Two fermions and an impurity in a one-dimensional trap

Two identical fermions A of mass 1 and an atom B of mass 2 move on a continuous line, each in a harmonic trap with ħ = ω = 1. Pairs repel by gδ(x − x′), with g(AB) = 10. E is the second level of even parity of the internal motion, without the centre of mass's ½.

Bounds are rounded outwards (lower ones down, upper ones up). Gaps come from the printed numbers.

In mass-scaled coordinates this is a plane oscillator, where a pair of reduced mass μ makes a δ line of strength γ = g√μ: 10√(2/3) = 8.1650 for AB. Each ordering fills a wedge of angle φ, with cos²φ = (1/2) × (2/3)/1² = 1/3 (54.736°) for AAB and cos²φ = (2/3) × (2/3)/2² = 1/9 (70.529°) for ABA. Free levels are 3, 5, 5, 7, 7, 7, 9, 9, …, and hard cores on all three pairs give 1 + 360°/70.529° in ABA, so 5 ≤ E ≤ 6.105.

In the free states with (3, 1) and (1, 3) quanta along and across AA, √π V = 2 × 8.1650 × [[26/81, 16/81], [16/81, 41/81]] ≈ [[5.242, 3.226], [3.226, 8.266]], with eigenvalues 3.191 and 10.317, so first order estimates 5 + 3.191/√π = 6.800, beyond even the hard-core value.

Weinstein weakens each line by letting it act on only n Hermite modes. With G their free resolvent, each negative eigenvalue of 1/γ + G(ε) is a level lifted above ε. One mode for each line lifts this level by less than 0.01.

Rayleigh–Ritz with polynomials in each wedge's polar coordinates gives upper bounds. Gaps are relative to the shift from 5, about 0.865.
n | trial functions | lower | upper | gap | time
1 | hard cores | 5.00 | 6.11 | 128% | 50 ms
2 | hard cores | 5.30 | 6.11 | 94% | 50 ms
4 | 36 | 5.8648 | 5.8683 | 0.40% | 60 ms
8 | 78 | 5.86484377 | 5.86484417 | 4.6×10⁻⁵% | 60 ms
So 5.86484377 ≤ E ≤ 5.86484417.

The same methods enclose the other low levels of this symmetry.
level | free | bounds (lower at n = 8) | all cores hard
lowest | 3 | [4.153987, 4.153990] | 1 + 180°/54.736° ≈ 4.289 in AAB
third | 5 | [6.135818, 6.135833] | 3 + 180°/54.736° ≈ 6.289 in AAB
fourth | 7 | [7.426984, 7.426985] | 1 + 360°/54.736° ≈ 7.577 in AAB
fifth | 7 | [7.836538, 7.836541] | 3 + 360°/70.529° ≈ 8.104 in ABA
sixth | 7 | [8.119902, 8.119952] | 5 + 180°/54.736° ≈ 8.289 in AAB

Scaling all couplings:
g(AB) | lower at n = 16 | upper
1 | 5.1833259 | 5.1833260
5 | 5.6668896 | 5.6668898
20 | 5.9821367 | 5.9821368
100 | 6.0799049 | 6.0799050